A lower bound worked in full for ClSiP with P–Si–Cl at 120°, (4e, 4o)

The model geometry is linear, with these bond lengths in Å: Si–P 1.95; Si–Cl 2.03. From there the angle P–Si–Cl is set to 120°. H is the Coulomb Hamiltonian of 4 electrons in the 4 natural orbitals of a ¹A′ CASSCF/cc-pVDZ solution, with 21 inner orbitals (17 a′, 4 a″) kept full.

Orbitals (Cs labels; main atomic weights):
1 (a″): π(Si–P); P 3p 62%, Si 3p 37%
2 (a′): in-plane π(Si–P); Si 3p 37%, P 3p 35%
3 (a′): in-plane π*(Si–P); P 3p 56%, Si 3p 26%
4 (a″): π*(Si–P); Si 3p 58%, P 3p 37%

With E_pq = Σ_σ a†_pσ a_qσ, and leaving out the constant energy of the nuclei and inner orbitals, H = Σ h_pq E_pq + ½ Σ (pq|rs)(E_pq E_rs − δ_qr E_ps). The integrals below, rounded to whole millihartrees (mEh), define this finite model, whose lower bounds say nothing about the continuum. Those not related to them by permutation symmetry are zero.
h₁₁ = −1256, h₂₂ = −1275, h₃₃ = −1148, h₄₄ = −1031, h₁₄ = 32, h₂₃ = −41
(11|11) = 346, (22|22) = 339, (33|33) = 344, (44|44) = 327, (11|22) = 295, (11|33) = 299, (11|44) = 317, (22|33) = 331, (22|44) = 306, (33|44) = 303
(12|12) = 18, (13|13) = 13, (14|14) = 83, (23|23) = 110, (24|24) = 33, (34|34) = 21
(11|14) = −32, (11|23) = 34, (12|13) = 3, (12|24) = 9, (12|34) = −17, (13|24) = −13, (14|22) = 11, (14|23) = −70, (14|33) = −11, (14|44) = 3, (22|23) = −18, (23|33) = 3, (23|44) = −7, (24|34) = −12

Enclose its lowest singlet energy E by a trial state and a certificate short enough to check.

Energy bounds are rounded outwards (lower ones down, upper ones up), and floors on eigenvalues and the certificate's constant are rounded down. Gaps come from the printed energies.

The determinant Φ with occupations |2200⟩ has E₀ = 2h₁₁ + 2h₂₂ + (11|11) + (22|22) + 4(11|22) − 2(12|12) = −3233. These orthogonal functions have its spin:
E₃₂²Φ/2, with coupling to Φ (23|23) = 110, lies −2h₂₂ + 2h₃₃ − (22|22) + (33|33) − 4(11|22) + 4(11|33) + 2(12|12) − 2(13|13) = 285 above it
E₃₂E₄₁Φ, with squared norm 4 and coupling to Φ −2(13|24) + 4(14|23) = −254
E₄₁²Φ/2, with coupling to Φ (14|14) = 83
E₃₁²E₄₂²Φ/4, with coupling to Φ 0
E₄₂²Φ/2, with coupling to Φ (24|24) = 33
On Φ and these, H − E₀ has the lower triangle [0; 110, 285; −254, −246, 2098; 83, 0, −246, 445; 0, 83, −254, 110, 716; 33, 21, 60, 18, 13, 434]. The coefficients 1, −0.28, 0.07, −0.14, 0.07, −0.06 give E ≤ −3233 − 70.9822/1.1261 ≤ −3296.03. Full CI, which is numerically exact, gives E ≤ −3301.612, so the correlation energy E₀ − E is 68.612 mEh.

On 4 electrons, H is a sum over pairs of K = (h + h′)/3 + v, where h and h′ act on the pair's two electrons and v is their repulsion. A singlet has on average 3 singlet and 3 triplet pairs. Each costs at least K's lowest eigenvalue for its spin (the D condition). The normalized pair 11 has 2×(−1256)/3 + 346 = −491.3, and 12 has (−1256 − 1275)/3 + 295 ± 18. Here are K's blocks, as rounded lower triangles, each with a floor on its eigenvalues that was proved by exact elimination.
Singlet 11, 14, 22, 23, 33, 44: [−491.3; −30.2, −362.3; 18.0, 12.7, −511.0; 4.2, −30.0, −44.8, −366.7; 13.0, 0, 110.0, −15.1, −421.3; 83.0, 19.3, 33.0, −17.0, 21.0, −360.3] ≥ −590.2
Singlet 12, 13, 24, 34: [−530.7; 23.3, −489.3; 30.7, −87.0, −429.7; −83.0, −0.3, −32.7, −402.3] ≥ −589.7
Triplet 12, 13, 24, 34: [−566.7; 17.3, −515.3; −12.7, 53.0, −495.7; 57.0, 0.3, −8.7, −444.3] ≥ −597.8
Triplet 14, 23: [−528.3; −4.0, −586.7] ≥ −587.0
So E ≥ −3×590.2 − 3×597.8 = −3564.0, a gap of 382% of the correlation energy.

Holes give the Q condition. The full shell has the Fock elements F₁₁ = −1256 + 346 + 2×295 − 18 + 2×299 − 13 + 2×317 − 83 = 798, F₂₂ = −1275 + 339 + 2×295 − 18 + 2×331 − 110 + 2×306 − 33 = 767, F₃₃ = −1148 + 344 + 2×299 − 13 + 2×331 − 110 + 2×303 − 21 = 918, F₄₄ = −1031 + 327 + 2×317 − 83 + 2×306 − 33 + 2×303 − 21 = 1011, F₁₄ = −6 and F₂₃ = 7, and the energy tr(h + F) = −1216. Its 4 holes have −F for h and the same repulsion, and form 3 singlet and 3 triplet pairs.
Singlet 11, 14, 22, 23, 33, 44: [−186.0; −42.4, −203.0; 18.0, 12.7, −172.3; 4.2, −30.0, −28.8, −120.7; 13.0, 0, 110.0, 0.9, −268.0; 83.0, 7.1, 33.0, −17.0, 21.0, −347.0] ≥ −387.9
Singlet 12, 13, 24, 34: [−208.7; 34.7, −260.0; 22.0, −87.0, −253.7; −83.0, −9.0, −21.3, −319.0] ≥ −364.3
Triplet 12, 13, 24, 34: [−244.7; 28.7, −286.0; −4.0, 53.0, −319.7; 57.0, 9.0, 2.7, −361.0] ≥ −385.2
Triplet 14, 23: [−369.0; −4.0, −340.7] ≥ −369.6
So E ≥ −1216 − 3×387.9 − 3×385.2 = −3535.3, a gap of 341%.

Subtracting squares first does better. Let γ_pq = ⟨E_pq⟩ and Γ_pq,rs = Σ_στ ⟨a†_pσ a†_qτ a_sτ a_rσ⟩ = Γ_qp,sr = Γ_rs,pq in a real state, so that ⟨H⟩ = Σ h_pq γ_pq + ½ Σ (pr|qs) Γ_pq,rs. ‖B‖² is ⟨B†B⟩ summed over any spin components, P†_pq = a†_p↑a†_q↓ + a†_q↑a†_p↓ (one term if p = q), T†_pq creates a normalized triplet pair, and σ_pq = a†_p σ a_q with Pauli's matrices.
s₁ = ‖E₁₄ − 0.9E₂₃ − 0.45E₃₂ + 0.36E₄₁‖² = 0.1296γ₁₁ + 0.2025γ₂₂ + 0.81γ₃₃ + γ₄₄ + 1.1296Γ₁₄,₄₁ + 1.0125Γ₂₃,₃₂ + 0.72Γ₁₁,₄₄ − 1.548Γ₁₂,₄₃ − 2.124Γ₁₃,₄₂ + 0.81Γ₂₂,₃₃
s₂ = ‖P†₂₂ − 0.86P†₂₃ + 0.23P†₃₃ + 0.22P†₁₄‖² = 2.6289 − 0.0484γ₁₁ − 1.7396γ₂₂ − 0.7925γ₃₃ − 0.0484γ₄₄ + 2.1156γ₂₃ + 0.0484Γ₁₄,₁₄ + 0.0484Γ₁₄,₄₁ + 0.5Γ₂₂,₂₂ + 0.7396Γ₂₃,₂₃ + 0.7396Γ₂₃,₃₂ + 0.02645Γ₃₃,₃₃ + 0.44Γ₁₄,₂₂ − 0.3784Γ₁₄,₂₃ − 0.3784Γ₁₄,₃₂ + 0.1012Γ₁₄,₃₃ − 1.72Γ₂₂,₂₃ + 0.23Γ₂₂,₃₃ − 0.3956Γ₂₃,₃₃
s₃ = ‖P†₁₂ + 0.35P†₁₃ + 0.31P†₂₄ − 0.24P†₃₄‖² = 2.5524 − 1.1225γ₁₁ − 1.0961γ₂₂ − 0.1801γ₃₃ − 0.1537γ₄₄ − 0.452γ₁₄ − 0.5512γ₂₃ + Γ₁₂,₁₂ + Γ₁₂,₂₁ + 0.1225Γ₁₃,₁₃ + 0.1225Γ₁₃,₃₁ + 0.0961Γ₂₄,₂₄ + 0.0961Γ₂₄,₄₂ + 0.0576Γ₃₄,₃₄ + 0.0576Γ₃₄,₄₃ + 0.7Γ₁₂,₁₃ + 0.62Γ₁₂,₂₄ + 0.7Γ₁₂,₃₁ − 0.48Γ₁₂,₃₄ + 0.62Γ₁₂,₄₂ − 0.48Γ₁₂,₄₃ + 0.217Γ₁₃,₂₄ − 0.168Γ₁₃,₃₄ + 0.217Γ₁₃,₄₂ − 0.168Γ₁₃,₄₃ − 0.1488Γ₂₄,₃₄ − 0.1488Γ₂₄,₄₃
s₄ = ‖P†₁₁ − 0.32P†₁₄ + 0.18P†₄₄‖² = 1.2372 − 1.1024γ₁₁ − 0.1348γ₄₄ + 0.7552γ₁₄ + 0.5Γ₁₁,₁₁ + 0.1024Γ₁₄,₁₄ + 0.1024Γ₁₄,₄₁ + 0.0162Γ₄₄,₄₄ − 0.64Γ₁₁,₁₄ + 0.18Γ₁₁,₄₄ − 0.1152Γ₁₄,₄₄
s₅ = ‖σ₂₂ + 0.5σ₁₁‖² = 0.75γ₁₁ + 3γ₂₂ − 0.75Γ₁₁,₁₁ − Γ₁₂,₁₂ − 2Γ₁₂,₂₁ − 3Γ₂₂,₂₂
s₆ = ‖P†₂₂ + 0.3P†₃₃ + 0.28P†₁₁ + 0.16P†₄₄‖² = 1.194 − 0.0784γ₁₁ − γ₂₂ − 0.09γ₃₃ − 0.0256γ₄₄ + 0.0392Γ₁₁,₁₁ + 0.5Γ₂₂,₂₂ + 0.045Γ₃₃,₃₃ + 0.0128Γ₄₄,₄₄ + 0.28Γ₁₁,₂₂ + 0.084Γ₁₁,₃₃ + 0.0448Γ₁₁,₄₄ + 0.3Γ₂₂,₃₃ + 0.16Γ₂₂,₄₄ + 0.048Γ₃₃,₄₄
s₇ = ‖E₂₁ − 0.93E₃₄ − 0.7E₁₂ + 0.51E₄₃‖² = γ₁₁ + 0.49γ₂₂ + 0.2601γ₃₃ + 0.8649γ₄₄ + 1.49Γ₁₂,₂₁ + 1.125Γ₃₄,₄₃ − 1.4Γ₁₁,₂₂ − 2.574Γ₁₃,₂₄ + 2.322Γ₁₄,₂₃ − 0.9486Γ₃₃,₄₄
s₈ = ‖T†₁₃ + 0.76T†₁₂ − 0.54T†₂₄‖² = 5.6076 − 2.3664γ₁₁ − 1.3038γ₂₂ − 1.5γ₃₃ − 0.4374γ₄₄ − 1.2312γ₁₄ − 2.28γ₂₃ + 0.2888Γ₁₂,₁₂ − 0.2888Γ₁₂,₂₁ + 0.5Γ₁₃,₁₃ − 0.5Γ₁₃,₃₁ + 0.1458Γ₂₄,₂₄ − 0.1458Γ₂₄,₄₂ + 0.76Γ₁₂,₁₃ − 0.4104Γ₁₂,₂₄ − 0.76Γ₁₂,₃₁ + 0.4104Γ₁₂,₄₂ − 0.54Γ₁₃,₂₄ + 0.54Γ₁₃,₄₂
s₉ = ‖E₁₃ − 0.95E₂₄ − 0.15E₄₂‖² = 0.0225γ₂₂ + γ₃₃ + 0.9025γ₄₄ + Γ₁₃,₃₁ + 0.925Γ₂₄,₄₂ − 0.3Γ₁₂,₃₄ − 1.9Γ₁₄,₃₂ + 0.285Γ₂₂,₄₄
s₁₀ = ‖P†₂₃ + 0.78P†₁₁‖² = 2.6084 − 0.6084γ₁₁ − γ₂₂ − γ₃₃ + 0.3042Γ₁₁,₁₁ + Γ₂₃,₂₃ + Γ₂₃,₃₂ + 1.56Γ₁₁,₂₃

In ⟨H⟩ − 76s₁ − 35s₂ − 32s₃ − 84.7s₄ − 12.1s₅ − 95s₆ − 8s₇ − 20.7s₈ − 16s₉ − 6.5s₁₀, these coefficients change:
constant: −2.6289×35 − 2.5524×32 − 1.2372×84.7 − 1.194×95 − 5.6076×20.7 − 2.6084×6.5 ≥ −524.95
γ₁₁: −1256 − 0.1296×76 + 0.0484×35 + 1.1225×32 + 1.1024×84.7 − 0.75×12.1 + 0.0784×95 − 8 + 2.3664×20.7 + 0.6084×6.5 ≈ −1091.55
γ₂₂: −1275 − 0.2025×76 + 1.7396×35 + 1.0961×32 − 3×12.1 + 95 − 0.49×8 + 1.3038×20.7 − 0.0225×16 + 6.5 ≈ −1106.52
γ₃₃: −1148 − 0.81×76 + 0.7925×35 + 0.1801×32 + 0.09×95 − 0.2601×8 + 1.5×20.7 − 16 + 6.5 ≈ −1148.04
γ₄₄: −1031 − 76 + 0.0484×35 + 0.1537×32 + 0.1348×84.7 + 0.0256×95 − 0.8649×8 + 0.4374×20.7 − 0.9025×16 ≈ −1098.84
γ₁₄: 64 + 0.452×32 − 0.7552×84.7 + 1.2312×20.7 ≈ 39.98
γ₂₃: −82 − 2.1156×35 + 0.5512×32 + 2.28×20.7 ≈ −91.21
Γ₁₁,₁₁: 173 − 0.5×84.7 + 0.75×12.1 − 0.0392×95 − 0.3042×6.5 ≈ 134.02
Γ₁₂,₁₂: 295 − 32 + 12.1 − 0.2888×20.7 ≈ 269.12
Γ₁₂,₂₁: 18 − 32 + 2×12.1 − 1.49×8 + 0.2888×20.7 ≈ 4.26
Γ₁₃,₁₃: 299 − 0.1225×32 − 0.5×20.7 = 284.73
Γ₁₃,₃₁: 13 − 0.1225×32 + 0.5×20.7 − 16 = 3.43
Γ₁₄,₁₄: 317 − 0.0484×35 − 0.1024×84.7 ≈ 306.63
Γ₁₄,₄₁: 83 − 1.1296×76 − 0.0484×35 − 0.1024×84.7 ≈ −13.22
Γ₂₂,₂₂: 169.5 − 0.5×35 + 3×12.1 − 0.5×95 = 140.8
Γ₂₃,₂₃: 331 − 0.7396×35 − 6.5 ≈ 298.61
Γ₂₃,₃₂: 110 − 1.0125×76 − 0.7396×35 − 6.5 ≈ 0.66
Γ₂₄,₂₄: 306 − 0.0961×32 − 0.1458×20.7 ≈ 299.91
Γ₂₄,₄₂: 33 − 0.0961×32 + 0.1458×20.7 − 0.925×16 ≈ 18.14
Γ₃₃,₃₃: 172 − 0.02645×35 − 0.045×95 ≈ 166.8
Γ₃₄,₃₄: 303 − 0.0576×32 ≈ 301.16
Γ₃₄,₄₃: 21 − 0.0576×32 − 1.125×8 ≈ 10.16
Γ₄₄,₄₄: 163.5 − 0.0162×84.7 − 0.0128×95 ≈ 160.91
Γ₁₁,₁₄: −64 + 0.64×84.7 ≈ −9.79
Γ₁₁,₂₂: 18 − 0.28×95 + 1.4×8 = 2.6
Γ₁₁,₂₃: 6 − 1.56×6.5 = −4.14
Γ₁₁,₃₃: 13 − 0.084×95 = 5.02
Γ₁₁,₄₄: 83 − 0.72×76 − 0.18×84.7 − 0.0448×95 ≈ 8.78
Γ₁₂,₁₃: 68 − 0.7×32 − 0.76×20.7 ≈ 29.87
Γ₁₂,₂₄: 18 − 0.62×32 + 0.4104×20.7 ≈ 6.66
Γ₁₂,₃₁: 6 − 0.7×32 + 0.76×20.7 ≈ −0.67
Γ₁₂,₃₄: −26 + 0.48×32 + 0.3×16 = −5.84
Γ₁₂,₄₂: 22 − 0.62×32 − 0.4104×20.7 ≈ −6.34
Γ₁₂,₄₃: −140 + 1.548×76 + 0.48×32 ≈ −6.99
Γ₁₃,₂₄: −34 − 0.217×32 + 2.574×8 + 0.54×20.7 ≈ −9.17
Γ₁₃,₃₄: 0.168×32 ≈ 5.38
Γ₁₃,₄₂: −140 + 2.124×76 − 0.217×32 − 0.54×20.7 ≈ 3.3
Γ₁₃,₄₃: −22 + 0.168×32 ≈ −16.62
Γ₁₄,₂₂: 18 − 0.44×35 = 2.6
Γ₁₄,₂₃: −34 + 0.3784×35 − 2.322×8 ≈ −39.33
Γ₁₄,₃₂: −26 + 0.3784×35 + 1.9×16 ≈ 17.64
Γ₁₄,₃₃: −0.1012×35 ≈ −3.54
Γ₁₄,₄₄: 6 + 0.1152×84.7 ≈ 15.76
Γ₂₂,₂₃: −36 + 1.72×35 = 24.2
Γ₂₂,₃₃: 110 − 0.81×76 − 0.23×35 − 0.3×95 = 11.89
Γ₂₂,₄₄: 33 − 0.16×95 − 0.285×16 = 13.24
Γ₂₃,₃₃: 6 + 0.3956×35 ≈ 19.85
Γ₂₄,₃₄: −14 + 0.1488×32 ≈ −9.24
Γ₂₄,₄₃: −24 + 0.1488×32 ≈ −19.24
Γ₃₃,₄₄: 21 − 0.048×95 + 0.9486×8 ≈ 24.03
Sharing each, unrounded, among its equal moments gives new integrals, and a new K.
Singlet 11, 14, 22, 23, 33, 44: [−459.65; 2.50, −436.72; 2.60, 1.84, −456.08; −2.93, −10.84, −4.39, −452.24; 5.02, −2.50, 11.89, −7.47, −431.76; 8.78, 20.57, 13.24, −16.97, 24.03, −410.74] ≥ −461.34
Singlet 12, 13, 24, 34: [−459.31; −0.60, −458.37; 6.82, −2.94, −417.07; −6.42, 1.04, −29.44, −437.65] ≥ −461.35
Triplet 12, 13, 24, 34: [−467.83; 0.07, −465.23; −0.17, −6.24, −453.36; 0.58, 4.34, −10.20, −457.96] ≥ −467.92
Triplet 14, 23: [−410.28; −28.49, −453.57] ≥ −467.71
So E ≥ −524.95 − 3×461.35 − 3×467.92 = −3312.76, a gap of 16%, and with the short trial state −3312.76 ≤ E ≤ −3296.03.

What each square buys, with the weights optimized afresh each time:
square | E ≥ with those up to it | E ≥ with all but it
s₁ | −3438.9 | −3465.0
s₂ | −3386.4 | −3374.1
s₃ | −3372.1 | −3362.9
s₄ | −3353.9 | −3350.9
s₅ | −3345.2 | −3337.7
s₆ | −3330.4 | −3343.5
s₇ | −3327.1 | −3325.6
s₈ | −3319.4 | −3326.3
s₉ | −3315.8 | −3316.9
s₁₀ | −3312.2 | −3315.8

A semidefinite program over all squares of aa, a†a† and a†a (DQG) certifies −3306.04 (a gap of 6.5%, in 0.03 s). Adding T1 and T2′, the sums of two squares of cubic operators whose three-electron terms cancel, gives −3302.045 (a gap of 0.63%, in 0.06 s).